Casimir bounds for Ni₉ as a polyhedron of 12 triangles and 1 quadrilateral

All 9 sites are Ni²⁺ (s = 1). H = Σ J Sᵢ·Sⱼ over 20 bonds (model values, cm⁻¹):
J = 20 on 1–2, 1–3, 1–5, 1–6, 2–4, 4–8, 5–8, 6–7, 7–8, 8–9
J = 12 on 2–3, 2–6, 3–4, 3–5, 4–5, 4–7, 5–6, 5–9, 6–9, 7–9
Bound E₀, the lowest of its 19,683 energies, by splitting H into solvable pieces.

Bounds are rounded outwards (lower ones down, upper ones up). Gaps, the slack and its shares come from the printed numbers.

If H is a sum of pieces, E₀ is at least the sum of their lowest eigenvalues. S(A) sums the spins on the sites A, so S(A)² = Σ s(s+1) + 2Σ Sᵢ·Sⱼ. Two such spins of sizes a and b, coupled to c (written a ⊗ b → c), have S(A)·S(B) = [c(c+1) − a(a+1) − b(b+1)]/2. Images are under (1 8)(2 7)(3 9)(4 6).

Minimizing each bond, E₀ ≥ −10×20×1×(1 + 1) − 10×12×1×(1 + 1) = −640. That would need S₅·S(1,3,4,6,8,9) = −6×2 = −12, below its minimum −7.

A star is a site with some of its neighbours. A linear program shares the couplings among stars:
  12 S₄·S(2,3,5,7,8) ≥ −12×1×(5 + 1) = −72; likewise S₆·S(1,2,5,7,9)
  6 S₁·S(2,3,5,6) ≥ −6×1×(4 + 1) = −30; likewise S₈·S(4,5,7,9)
  6 S₅·S(1,3,8,9) ≥ −6×1×(4 + 1) = −30
  8 S₁·S(2,3,5) ≥ −8×1×(3 + 1) = −32; likewise S₈·S(5,7,9)
  6 S₂·S(1,3,4) ≥ −6×1×(3 + 1) = −24; likewise S₇·S(6,8,9)
  6 S₃·S(1,2,5) ≥ −6×1×(3 + 1) = −24; likewise S₉·S(5,7,8)
  2 S₄·S(2,8) ≥ −2×1×(2 + 1) = −6; likewise S₆·S(1,7)
Pairs in several pieces get their full J: 8 + 2×6 = 20 on 1–2, 1–3, 1–5; 12 + 6 + 2 = 20 on 1–6, 2–4; 2×6 = 12 on 2–3, 3–5 (and pairs equivalent by symmetry). So E₀ ≥ −2×72 − 2×30 − 30 − 2×32 − 2×24 − 2×24 − 2×6 = −406. No weights do better: ⟨Sᵢ·Sⱼ⟩ = −1 on 1–2, 1–6, 2–3, 2–6, 3–4, 4–5, 4–7, 4–8, 5–6, 6–9, 7–8, 7–9; −1.75 on 1–3, 8–9; −1.25 on 1–5, 3–5, 5–8, 5–9; −2 on 2–4, 6–7 obeys all such inequalities at this energy. But it makes S(1,3,5)² = 6 + 2×(−1.75 − 2×1.25) = −2.5, below its minimum 0.

Adding triangles:
  4 S₄·S(2,5,7,8) ≥ −4×1×(4 + 1) = −20; likewise S₆·S(1,2,5,7)
  4 S(1,2,3)² ≥ 0; likewise S(7,8,9)²
  4 S(1,2,6)² ≥ 0; likewise S(4,7,8)²
  6 S(1,3,5)² ≥ 0; likewise S(5,8,9)²
  4 S(1,5,6)² ≥ 0; likewise S(4,5,8)²
  4 S₂·S(1,4) ≥ −4×1×(2 + 1) = −12; likewise S₇·S(6,8)
  2 S(2,3,4)² ≥ 0; likewise S(6,7,9)²
  8 S₄·S(2,3) ≥ −8×1×(2 + 1) = −24; likewise S₆·S(7,9)
Pairs in several pieces get their full J: 2×8 + 4 = 20 on 1–2, 1–6; 12 + 8 = 20 on 1–3, 1–5; 8 + 4 = 12 on 2–3, 2–6, 3–4, 4–5; 8 + 3×4 = 20 on 2–4 (and pairs equivalent by symmetry). Subtract the squares' s(s+1) terms, 120×2 = 240. So E₀ ≥ −2×20 − 2×12 − 2×24 − 240 = −352. Bicliques such as S(2,5)·S(1,3,4,6) gain nothing.

Any state's mean energy bounds E₀ from above. A collinear state with 2, 3, 5, 7, 9 down frustrates 1–6, 2–3, 3–5, 4–8, 5–9, 7–9 and gives −8×20 − 6×12 + 4×12 + 2×20 = −144. In a coupled state Sᵢ acts as gᵢS(A) (projection theorem), with g = 1 at first. Joining A to B adds the energy K times the product S(A)·S(B), where K = Σ J gᵢgⱼ over the bonds between them:
  Align S(1,4,9) to 3: g = 1/3.
  Align S(2,5) to 2: g = 1/2.
  Align S(6,8) to 2: g = 1/2.
  S(1,4,9) with S(2,5), 3 ⊗ 2 → 2: product (6 − 12 − 6)/2 = −6, K = 3×20×(1/3)×(1/2) + 2×12×(1/3)×(1/2) = 14, energy −84; g scales by (12 − 6)/6 = 1 and 0.
  S(1,2,4,5,9) with S₃, 2 ⊗ 1 → 1: product (2 − 6 − 2)/2 = −3, K = 20×(1/3) + 2×12×0 + 12×(1/3) = 32/3, energy −32; g scales by (6 − 3)/2 = 3/2 and −1/2.
  S(1…5,9) with S₇, 1 ⊗ 1 → 2: product (6 − 2 − 2)/2 = 1, K = 2×12×(1/2) = 12, energy 12; g scales by 1/2 and 1/2.
  S(1…5,7,9) with S(6,8), 2 ⊗ 2 → 0: product (0 − 6 − 6)/2 = −6, K = 3×20×(1/4)×(1/2) + 2×12×0×(1/2) + 20×0×(1/2) + 2×20×(1/2)×(1/2) + 12×(1/4)×(1/2) = 19, energy −114.
So E₀ ≤ −84 − 32 + 12 − 114 = −218, with S = 0.

method | certified E₀ | relative gap to −238.83
20 bonds | ≥ −640.00 | 168%
+ 175 stars | ≥ −406.00 | 70%
+ 12 triangles | ≥ −352.00 | 47%
+ 38 bicliques | ≥ −352.00 | 47%
+ mixtures of S(A)², S(B)², S(A)·S(B) (0.3 s) | ≥ −257.64 | 7.9%
SDP, ⟨O†O⟩ ≥ 0 for O linear in the spins (20 moments, <0.1 s) | ≥ −338.12 | 42%
SDP, O quadratic (366 moments, 0.2 s) | ≥ −244.02 | 2.2%
collinear | ≤ −144.00 | 40%
coupled | ≤ −218.00 | 8.7%
diagonalization (blocks ≤ 750, 0.3 s) | −238.84 to −238.83 | 0

Uncertified ⟨Sᵢ·Sⱼ⟩, averaged over images, in the ground state (coupled state in brackets): −1.045 (−1.250) on 1–2, −1.158 (−0.875) on 1–3, −0.616 (−0.500) on 1–5, −0.415 (−0.750) on 1–6, 0.112 (0.250) on 2–3, −1.418 (−1.250) on 2–4, −0.445 (0.250) on 2–6, −0.630 (−0.875) on 3–4, −0.419 (−0.500) on 3–5, −0.814 (−0.500) on 4–5. The last split's slack, −238.83 + 352 = 113.17, divides among its pieces by how far their means in that state (from unrounded correlations) exceed their minima:
piece | mean | minimum | share with images
6 S(1,3,5)² | 9.7 | 0 | 17%
4 S(1,5,6)² | 9.2 | 0 | 16%
4 S(1,2,6)² | 8.8 | 0 | 16%
4 S₄·S(2,5,7,8) | −12.4 | −20 | 13%
8 S₄·S(2,3) | −16.4 | −24 | 13%
4 S(1,2,3)² | 7.3 | 0 | 13%
2 S(2,3,4)² | 4.3 | 0 | 8%
4 S₂·S(1,4) | −9.9 | −12 | 4%

Diagonalization finds S = 0 for the ground state. It puts other total spins, led by 1, above −231.14, so at least 7.69 cm⁻¹ higher.